A ladder of bounds on the lowest ¹A₁, ³B₂ and ³B₁ levels of two electrons on charges 1, 1, 1, 1 and 1/2 (trigonal bipyramid, R = 2 bohr)

Two electrons move in the continuum around fixed point charges: X(1) and X(2) are the poles of a trigonal bipyramid with every edge R, and X(3), X(4) and X(5) go round its equator, where R = 2. In atomic units Ĥ = h₁ + h₂ + 1/r₁₂, with h = −∇²/2 − 1/r_X(1) − 1/r_X(2) − 1/r_X(3) − 1/r_X(4) − (1/2)/r_X(5). Energies omit the Coulomb energy among the centres, 4·(1/2)/2 + 5·1/2 + 1/3.266 ≈ 3.806. The point group is C2v, with X(1) at (0, 1.63, 0.13), X(3) at (1.00, 0, −0.45) and X(5) at (0, 0, 1.28) and the others placed by symmetry. In each of the sectors ¹A₁ (totally symmetric), ³B₂ (transforming like y) and ³B₁ (transforming like x), the levels are E₀ ≤ E₁ ≤ …, with each multiplet counted once. Enclose E₀.

Bounds are rounded outwards (lower ones and ρ down, upper ones up). Percentage gaps come from the printed numbers.

The simplest bound unites the centres. With the hydrogen-like g_A = −∇²/2 − 4.5/r_A, h = (2/9)g_X(1) + (2/9)g_X(2) + (2/9)g_X(3) + (2/9)g_X(4) + (1/9)g_X(5), so dropping the repulsion and filling each g's shells gives at least −20.25 for singlets (1s²) and −12.65625 for triplets (1s 2s). The states of h below −0.48 are counted by the eigenvalues above 1 of its Birman–Schwinger kernel. Expanding that in 1425 Sturmians, with a bound on the rest, shows that eigenvalue number 30 is at most 0.961, so there are only 29: 12×a₁ + 7×b₂ + 7×b₁ + 3×a₂. Gaussian orbitals |i⟩ approximate those, and 3×a₁ + b₂ + a₂ + b₁ more allow for correlation. Bounds on their residuals prove h ≥ Σ eᵢ|i⟩⟨i| − 0.48(1 − P), where P projects on all 35. These are the main ones used below, with their radius about the centre of charge, their mean inverse distance from each kind of centre (which shows where they sit) and their e:

orbital | √⟨r²⟩ | ⟨1/r_X(1)⟩ | ⟨1/r_X(3)⟩ | ⟨1/r_X(5)⟩ | e
1a₁ | 1.41 | 0.62 | 0.82 | 0.63 | −2.5226
1b₂ | 1.93 | 0.80 | 0.52 | 0.50 | −1.9053
1b₁ | 1.79 | 0.47 | 0.86 | 0.49 | −1.7943
2a₁ | 1.98 | 0.51 | 0.59 | 0.71 | −1.6169
3a₁ | 2.3 | 0.66 | 0.50 | 0.54 | −1.3696
2b₂ | 2.9 | 0.42 | 0.39 | 0.40 | −1.0219
2b₁ | 2.9 | 0.35 | 0.43 | 0.44 | −0.9957
3b₂ | 3.9 | 0.36 | 0.31 | 0.30 | −0.8903
3b₁ | 3.8 | 0.29 | 0.39 | 0.29 | −0.8748

¹A₁ has 15·16/2 (a₁⊗a₁) + 8·9/2 (b₂⊗b₂) + 8·9/2 (b₁⊗b₁) + 4·5/2 (a₂⊗a₂) = 202 configurations. ³B₂ has 15·8 (a₁⊗b₂) + 8·4 (b₁⊗a₂) = 152 configurations. ³B₁ has 15·8 (a₁⊗b₁) + 8·4 (b₂⊗a₂) = 152 configurations. Without repulsion a configuration has its bare energy, the sum of its e. A state with an electron outside P is only known to lie above −2.5226 − 0.48 = −3.0026, a ceiling on every bound from these orbitals. Bazley's projection restores part of the repulsion: by Cauchy–Schwarz, 1/r₁₂ is at least the operator that is (Q r₁₂ Q)⁻¹ on a set Q of configurations and 0 elsewhere, so that replacement lowers every level.

Alone in Q, a configuration is lifted by 1/⟨r₁₂⟩, which is less than its true ⟨1/r₁₂⟩, while the others stay at their bare energies. The lowest few are:

sector | configuration | bare | ⟨r₁₂⟩ | bare + 1/⟨r₁₂⟩ | ⟨1/r₁₂⟩
¹A₁ | (1a₁)² | −2.5226 − 2.5226 = −5.0452 | 1.823 | −4.50 | 0.704
¹A₁ | 1a₁ 2a₁ | −2.5226 − 1.6169 = −4.1395 | 2.043 | −3.65 | 0.641
¹A₁ | 1a₁ 3a₁ | −2.5226 − 1.3696 = −3.8922 | 2.452 | −3.48 | 0.558
¹A₁ | (1b₂)² | −1.9053 − 1.9053 = −3.8106 | 2.441 | −3.40 | 0.591
³B₂ | 1a₁ 1b₂ | −2.5226 − 1.9053 = −4.4279 | 2.557 | −4.04 | 0.444
³B₂ | 1a₁ 2b₂ | −2.5226 − 1.0219 = −3.5445 | 3.020 | −3.21 | 0.385
³B₂ | 1b₂ 2a₁ | −1.9053 − 1.6169 = −3.5222 | 2.682 | −3.15 | 0.429
³B₂ | 1a₁ 3b₂ | −2.5226 − 0.8903 = −3.4129 | 3.922 | −3.16 | 0.302
³B₁ | 1a₁ 1b₁ | −2.5226 − 1.7943 = −4.3169 | 2.404 | −3.90 | 0.473
³B₁ | 1a₁ 2b₁ | −2.5226 − 0.9957 = −3.5183 | 3.077 | −3.19 | 0.380
³B₁ | 1b₁ 2a₁ | −1.7943 − 1.6169 = −3.4112 | 2.562 | −3.02 | 0.448
³B₁ | 1a₁ 3b₁ | −2.5226 − 0.8748 = −3.3974 | 3.795 | −3.13 | 0.314

With Q made of all configurations of the lowest orbitals (27 s in all), each sector's first two levels are bounded as follows:

orbitals | size of Q in ¹A₁ | E₀ ≥ | E₁ ≥ | size of Q in ³B₂ | E₀ ≥ | E₁ ≥ | size of Q in ³B₁ | E₀ ≥ | E₁ ≥
1 | 1 | −4.4966 | −4.1395 | 0 | −4.4279 | −3.5445 | 0 | −4.3169 | −3.5183
2 | 2 | −4.4873 | −4.1395 | 1 | −4.0368 | −3.5445 | 0 | −4.3169 | −3.5183
3 | 3 | −4.4777 | −4.1395 | 1 | −4.0368 | −3.5445 | 1 | −3.9010 | −3.5183
4 | 5 | −4.4716 | −3.8922 | 2 | −4.0358 | −3.5445 | 2 | −3.9010 | −3.5183
6 | 12 | −4.4566 | −3.6459 | 4 | −4.0240 | −3.5445 | 4 | −3.8923 | −3.5183
9 | 20 | −4.4560 | −3.6386 | 11 | −4.0213 | −3.4129 | 7 | −3.8889 | −3.5183
13 | 34 | −4.4520 | −3.6259 | 21 | −4.0170 | −3.2149 | 21 | −3.8833 | −3.1906
29 | 140 | −4.4468 | −3.6198 | 105 | −4.0136 | −3.2027 | 105 | −3.8790 | −3.1832
32 | 175 | −4.4378 | −3.6171 | 133 | −4.0108 | −3.1992 | 122 | −3.8747 | −3.1825
35 | 202 | −4.4362 | −3.6134 | 152 | −4.0100 | −3.1990 | 152 | −3.8723 | −3.1777

For a normalized ψ of K symmetrized correlated Gaussians, λ = ⟨Ĥ⟩ is an upper bound and r = (Ĥ − λ)ψ is the residual. If λ < ρ ≤ E₁, then (Ĥ − E₀)(Ĥ − ρ) ≥ 0, which gives Temple's E₀ ≥ λ − ‖r‖²/(ρ − λ). Even with half its kinetic energy, h is certified to stay above −3.1. So with T the electrons' kinetic energy and any s > 0, Ĥ + c ≥ (T + s)/2 for c = 6.2 + s/2. Dividing the product by Ĥ + c discounts the residual's short wavelengths, and gives the weighted bound E₀ ≥ λ − μ(ρ + c)/(ρ − λ) for a certified μ ≥ 2⟨r|(T + s)⁻¹|r⟩. Both norms are rounded up far enough to cover the rounding of λ.

¹A₁ has ρ = −3.614, s = 1 and c = 6.7:

K | λ | ‖r‖² | μ | Temple's bound | weighted bound | seconds
4 | −4.389 | 0.743 | 0.0537 | −5.348 | −4.603 | 0.1
8 | −4.4073 | 0.390 | 0.0133 | −4.899 | −4.4591 | 0.3
16 | −4.4117 | 0.295 | 0.00433 | −4.782 | −4.4285 | 0.8
32 | −4.41314 | 0.111 | 0.000863 | −4.553 | −4.41648 | 2.1
64 | −4.413439 | 0.0612 | 0.000119 | −4.4900 | −4.413899 | 7.2
128 | −4.4134777 | 0.0218 | 1.61×10⁻⁵ | −4.4408 | −4.4135399 | 25
256 | −4.41348236 | 0.00817 | 2.09×10⁻⁶ | −4.4238 | −4.41349043 | 120

In the last row ρ − λ = 0.79948236, so the weighted bound subtracts 2.09×10⁻⁶·3.086/0.79948236 ≤ 0.00000807.

³B₂ has ρ = −3.199, s = 1 and c = 6.7:

K | λ | ‖r‖² | μ | Temple's bound | weighted bound | seconds
4 | −3.985 | 0.602 | 0.0312 | −4.751 | −4.124 | 0.1
8 | −3.9941 | 0.426 | 0.0133 | −4.530 | −4.0527 | 0.3
16 | −3.9986 | 0.244 | 0.00341 | −4.304 | −4.0136 | 0.9
32 | −3.99984 | 0.0970 | 0.000560 | −4.121 | −4.00229 | 3.0
64 | −4.000035 | 0.0482 | 8.13×10⁻⁵ | −4.0603 | −4.000391 | 9.5
128 | −4.0000623 | 0.0225 | 1.10×10⁻⁵ | −4.0282 | −4.0001104 | 33
256 | −4.00006581 | 0.00663 | 1.77×10⁻⁶ | −4.00835 | −4.00007355 | 130

In the last row ρ − λ = 0.80106581, so the weighted bound subtracts 1.77×10⁻⁶·3.501/0.80106581 ≤ 0.00000774.

³B₁ has ρ = −3.178, s = 1 and c = 6.7:

K | λ | ‖r‖² | μ | Temple's bound | weighted bound | seconds
4 | −3.845 | 0.580 | 0.0322 | −4.715 | −4.016 | 0.1
8 | −3.8536 | 0.419 | 0.0161 | −4.474 | −3.9376 | 0.4
16 | −3.8598 | 0.245 | 0.00430 | −4.220 | −3.8821 | 1
32 | −3.86132 | 0.122 | 0.000787 | −4.040 | −3.86538 | 3.1
64 | −3.861595 | 0.0465 | 9.44×10⁻⁵ | −3.9297 | −3.862082 | 9.5
128 | −3.8616256 | 0.0208 | 1.76×10⁻⁵ | −3.8921 | −3.8617163 | 31
256 | −3.8616309 | 0.0105 | 2.54×10⁻⁶ | −3.8770 | −3.8616440 | 130

In the last row ρ − λ = 0.6836309, so the weighted bound subtracts 2.54×10⁻⁶·3.522/0.6836309 ≤ 0.0000131.

Here are the lower bounds together. In brackets is each one's gap to the best upper bound, relative to the ionization energy (the ion's ground energy, from a separate trial function, less this level's upper bound: −2.522 + 4.413 = 1.891 for ¹A₁, −2.522 + 4.000 = 1.478 for ³B₂, −2.522 + 3.861 = 1.339 for ³B₁).

method | ¹A₁ | ³B₂ | ³B₁
united centres | −20.25 (837%) | −12.657 (586%) | −12.657 (657%)
bare | −5.0452 (33%) | −4.4279 (29%) | −4.3169 (34%)
Bazley, one configuration | −4.4966 (4.4%) | −4.0368 (2.5%) | −3.9010 (2.9%)
Bazley, 35 orbitals | −4.4362 (1.2%) | −4.0100 (0.67%) | −3.8723 (0.80%)
Temple | −4.4238 (0.55%) | −4.00835 (0.56%) | −3.8770 (1.1%)
weighted | −4.41349043 (0.00043%) | −4.00007355 (0.00052%) | −3.8616440 (0.00098%)
E₀ ∈ | [−4.41349043, −4.41348236] | [−4.00007355, −4.00006581] | [−3.8616440, −3.8616309]

³B₂ − ¹A₁ is in [0.41340881, 0.41342462], and the first row whose bound on ³B₂ proves that order is "Bazley, one configuration". ³B₁ − ¹A₁ is in [0.55183836, 0.55185953], and the first row whose bound on ³B₁ proves that order is "bare". Adding at least 3.806 for the centres puts ¹A₁ above −0.608, at least 0.392 above separated centres with one 1s electron on a charge 1 and one 1s electron on another charge 1 (−1/2 − 1/2 = −1). Adding at least 3.806 for the centres puts ³B₂ above −0.195, at least 0.805 above separated centres with one 1s electron on a charge 1 and one 1s electron on another charge 1. The lowest triplet is ³B₂, as the same methods give ³B₁ ≥ −3.8616440, ³A₁ ≥ −3.7097 and ³A₂ ≥ −3.2735. The last trial functions have these means, which are not bounds (Σ runs over the electrons, and equivalent centres are averaged):

state | kinetic energy | r₁₂ | 1/r₁₂ | Σ1/r_X(1) | Σ1/r_X(3) | Σ1/r_X(5)
¹A₁ | 1.198 | 2.15 | 0.568 | 1.243 | 1.539 | 1.232
³B₂ | 1.538 | 2.76 | 0.408 | 1.417 | 1.280 | 1.105
³B₁ | 1.610 | 2.60 | 0.435 | 1.070 | 1.611 | 1.092